Ground-state conditions on ⟨X⟩ for the transverse-field Ising ferromagnet on a six-coordinated trigonal net, J = (−1, −0.2, −1), h = 2.5

Spins 1/2 with Pauli matrices X, Y, Z sit on an infinite six-coordinated trigonal net. Its 3D cell has three sites (A1 to A3), and A1(1,0,0) is A1 shifted by (1,0,0) cells. Each cell's nine bonds form three symmetry classes:
class 1, J₁ = −1: A1–A2, A1–A3, A2–A3 (making triangles)
class 2, J₂ = −0.2: A1–A1(1,0,0), A2–A2(0,0,1), A3–A3(0,1,0) (making chains)
class 3, J₃ = −1: A1–A2(−1,1,−1), A1–A3(−1,1,1), A2–A3(1,1,1) (making chains)
H = Σ J ZᵢZⱼ − h Σ Xᵢ counts each bond once, with h = 2.5. Bound x, the mean of ⟨X⟩ over the sites, from both sides, for every periodic state that has the least energy per site, e.

Bounds and ranges are rounded outwards (lower ends down, upper ends up). Widths and percentages come from the printed numbers.

Let z₁, z₂, z₃ be the means of ⟨ZZ⟩ over each class and x that of ⟨X⟩ over the sites. Then e = −z₁ − 0.2 z₂ − z₃ − 2.5 x. A ground state is stationary, ⟨[H, O]⟩ = 0 for any local O. It is also stable, ⟨P†[H, P]⟩ ≥ 0, as no local operator P can lower its energy (Bratteli–Kishimoto–Robinson). Both conditions are linear in the state, so they survive averaging over symmetries.

Call A1 site 0 and its neighbours A2, A3, A1(1,0,0), A1(−1,0,0), A2(−1,1,−1), A3(−1,1,1) sites 1 to 6. Then
  [H, Z₀]/2i = 2.5 Y₀
  [H, Y₀]/2i = −2.5 Z₀ + X₀Z₁ + X₀Z₂ + 0.2 X₀Z₃ + 0.2 X₀Z₄ + X₀Z₅ + X₀Z₆
For P = aZ₀ + ibY₀, stability reads a²(2.5 x) + 2ab(2.5) + b²(2.5 x + 2z₁ + 0.4 z₂ + 2z₃) ≥ 0 for all real a and b. So x > 0 and, since |⟨ZZ⟩| ≤ 1, the determinant gives 2.5 x² + 4.4 x ≥ 2.5. That alone proves x ≥ 0.452.
Stationarity of Y₀Z₁, with equivalent strings merged, is
  x + 2.5 ⟨Y₀Y₁⟩ − 2.5 z₁ + ⟨X₀Z₁Z₂⟩ + 0.2 ⟨X₀Z₁Z₃⟩ + 0.2 ⟨X₀Z₁Z₄⟩ + ⟨X₀Z₁Z₅⟩ + ⟨X₀Z₁Z₆⟩ = 0.

Any state bounds e from above. These repeat a unit along the given cell vectors, perhaps with commuting or disjoint gates on top, so that interval arithmetic can evaluate them on the infinite lattice.
optimized unit | repeated by | e ≤
three unentangled spins | (1,0,0) (0,1,0) (0,0,1) | −2.9102
three spins with 9 commuting gates exp(−iθSᶻSᶻ), one a bond, in local axes | (1,0,0) (0,1,0) (0,0,1) | −2.9263
one 15-site cluster | (1,1,0) (1,0,2) (1,−1,−1) | −2.9210
one 15-site cluster joined by three 4-site and one 3-site gate | (1,1,0) (1,0,2) (1,−1,−1) | −2.9264

The matrix ⟨P†Q⟩ over any list of operators is positive semidefinite in every state. A ground state averaged over symmetries keeps its energy, so entries can be equated under translations and 3 point operations, and many vanish or coincide by spin symmetries and time reversal. Optimizing over the remaining entries, or moments, is a semidefinite program, whose dual certificate is verified in interval arithmetic. The list is centred on A1, with 1 included, and reach is the sum of an operator's sites' distances from the centre, in bonds. This positivity uses X, Y, Z to reach 1 (21); H's own bond strings to reach 2 (7); other Pauli strings on bonds to reach 2 (56). Stability uses X, Y, Z to reach 1 (21); bond strings to reach 1 (54). The equations come from those short products O of two listed operators whose commutator needs no new moment. Each row minimizes and maximizes x, and also e where no trial energy is assumed.
row | constraints | moments | equations | x | width, of the possible 2 | e | seconds for x
1 | positivity, and e at most the unentangled state's | 265 | 0 | 0.451 to 0.856 | 20% | ≥ −2.9879 | 0.2
2 | positivity, and e at most the best trial state's | 265 | 0 | 0.474 to 0.836 | 18% | ≥ −2.9879 | 0.2
3 | positivity and stationarity, with no trial state | 265 | 8 | −0.969 to 0.947 | 96% | −2.9870 to 2.7805 | 0.1
4 | row 3, and stability for P on one site | 265 | 8 | 0.560 to 0.947 | 19% | −2.9870 to −2.5068 | 0.2
5 | row 3, and stability for sums of one-site operators | 397 | 36 | 0.567 to 0.930 | 18% | −2.9759 to −2.6326 | 0.3
6 | row 5, with bond strings in those sums | 1049 | 120 | 0.590 to 0.926 | 17% | −2.9610 to −2.6894 | 2
7 | row 6 without stationarity | 1049 | 0 | 0.588 to 0.930 | 17% | −2.9624 to −2.6773 | 2
8 | row 6, and e at most the best trial state's | 1049 | 120 | 0.590 to 0.735 | 7.3% | ≥ −2.9610 | 2
9 | row 8 with longer lists | 3457 | 120 | 0.591 to 0.645 | 2.7% | ≥ −2.9412 | 24

Row 9 takes X, Y, Z to reach 2 (105); H's own bond strings to reach 3 (35) for positivity. The trial energy alone (row 2) leaves a window of 0.362, stability and stationarity alone (row 6) leave 0.336, and together (row 8) they leave 0.145. With no wavefunction at all, the conditions prove e ≤ −2.6894, which is weaker than even the unentangled state.

The rows' certificates aren't printed. Row 9 gives the best lower bound on e, and a trial state the best upper one. So −2.9412 ≤ e ≤ −2.9264, which is 0.0162 to 0.0310 below the unentangled state's −2.9102. Quantum Monte Carlo on 1536 sites at temperature 1/10 gives an uncertified −2.9265 ± 0.0008.
The result is 0.591 ≤ x ≤ 0.645, from row 9. The unentangled state has 0.568, which is ruled out, and the best trial state has 0.595. Row 8 also bounds other symmetry-averaged means:
mean | proved range
z₁ | 0.501 to 0.665
z₂ | 0.334 to 0.652
z₃ | 0.495 to 0.666
ZZ on A1–A2(−1,0,0) (2 steps apart) | 0.283 to 0.655
ZZ on A1–A2(−1,1,0) (2 steps apart) | 0.300 to 0.657

At other fields, row 6 needs no trial state to give:
h | x | e | width of e's range, relative to its lower end
1 | 0.228 to 0.791 | −2.3149 to −1.2695 | 45%
1.5 | 0.346 to 0.851 | −2.4620 to −1.7468 | 29%
2 | 0.466 to 0.896 | −2.6753 to −2.2175 | 17%
3 | 0.713 to 0.946 | −3.3154 to −3.1651 | 4.5%
3.5 | 0.821 to 0.959 | −3.7270 to −3.6449 | 2.2%
4.5 | 0.936 to 0.975 | −4.6452 to −4.6150 | 0.65%